Glauber dynamics of the hard-core gas on the cubic lattice with a site on every edge

Every site of the cubic lattice with a site on every edge (each corner site has 6 neighbours; each edge site has 2 neighbours) has a particle (●) or none (○). A configuration's weight has a factor 0 per bond with both ends occupied, 1/2 per particle on corner sites and 1/5 per particle on edge sites. At rate 1 each site is redrawn given the rest. Bound the generator's least nonzero decay rate Δ, for all large periodic systems whose sides are multiples of 6 cells.

All bounds and ranges are rounded outwards (lower limits down, upper ones up). The percentage width comes from the printed bounds.

Dobrushin's bound. A one-site difference between two coupled copies heals at rate 1. It spreads to a neighbour no faster than its influence, the total variation by which it changes that neighbour's law. So Δ ≥ 1 − Σ influence. Throughout, outside neighbours are treated as independent, even if shared or adjacent, which only adds cases. A site's law, as one neighbour (the partner) changes, with one row for each value of its odds:
other neighbours | odds ●:○ without the partner | P(●) if the partner is ●, ○ | influence
corner site:
●●●●● | 0:1 | 0, 0 | 0
○○○○○ | 1:2 | 0, 1/3 | 1/3
edge site:
● | 0:1 | 0, 0 | 0
○ | 1:5 | 0, 1/6 | 1/6
Here weighting corner and edge sites 11:9 multiplies each term by the neighbour's weight over the site's, and 1 − max((54/11)·1/6, (22/9)·1/3) gives Δ ≥ 2/11.

Pairs. Minus the generator is a sum H of projectors hₓ = 1 − (conditional average over site x), which commute unless adjacent, so H² ≥ H + Σ{h,h′} over bonds. Also {h,h′} ≥ −c(th + h′/t) for any t > 0, with c the two sites' maximal correlation given the rest. The largest distinct values:
their odds without each other | joint weights | c²
1:2, 1:5 | [[0,5], [2,10]] | 10²/(5·12·2·15) = 1/18
So c ≤ 0.2358. Then weighting corner and edge sites 7:4 multiplies each term by the neighbour's weight over the site's, and 1 − max((24/7)·0.2358, (7/2)·0.2358) gives Δ ≥ 0.1747.

Clusters. A semidefinite program shares the products in H² among the bonds and the connected sets of k sites, so that each set's Σb{h,h′} + Σah is ≥ 0 for every boundary. Then Δ ≥ 1 − Σa, summed over the sets that contain a site.
k | shapes | boundary cases | Δ ≥ (each a constant) | Δ ≥ (each a depends on the neighbours) | unknowns in the latter | seconds
2 | 1 | 3 | 0.183 | 0.183 | 2 | 0.01
3 | 2 | 11 | 0.316 | 0.316 | 10 | 0.01
4 | 2 | 18 | 0.343 | 0.343 | 16 | 0.05
5 | 4 | 40 | 0.370 | 0.370 | 35 | 0.2
Without the positive products of non-neighbours, k = 5 gives 0.235.

Upper bound. Δ ≤ ⟨H²⟩/⟨H⟩ for any test function. Take Σεₓuₓ, with u = 1, 0 on ●, ○ and ε alternating in sign, of size 3:2 on corner and edge sites. With dₓ = hₓuₓ, the ratio is 1 + 2Σ_bonds Re(ε*ε′)⟨dd′⟩/Σ_sites |ε|²⟨d²⟩. Each average lies between its extremes over all boundary conditions of a surrounding patch:
patch | ⟨d²⟩ corner | ⟨d²⟩ edge | ⟨dd′⟩ | Δ ≤
8 sites (0.01 s) | 0.095 to 0.205 | 0.068 to 0.119 | 0.0111 to 0.0327 | 0.756
10 sites (0.01 s) | 0.095 to 0.171 | 0.068 to 0.119 | 0.0111 to 0.0327 | 0.731
14 sites (0.02 s) | 0.095 to 0.128 | 0.07 to 0.102 | 0.0111 to 0.0254 | 0.664
20 sites (0.4 s) | 0.097 to 0.128 | 0.085 to 0.102 | 0.0119 to 0.0173 | 0.640
Per cell, the last is 1 + (−72·0.0119)/(9·0.128 + 12·0.102). So 0.370 ≤ Δ ≤ 0.640, a width of 42% of the upper bound.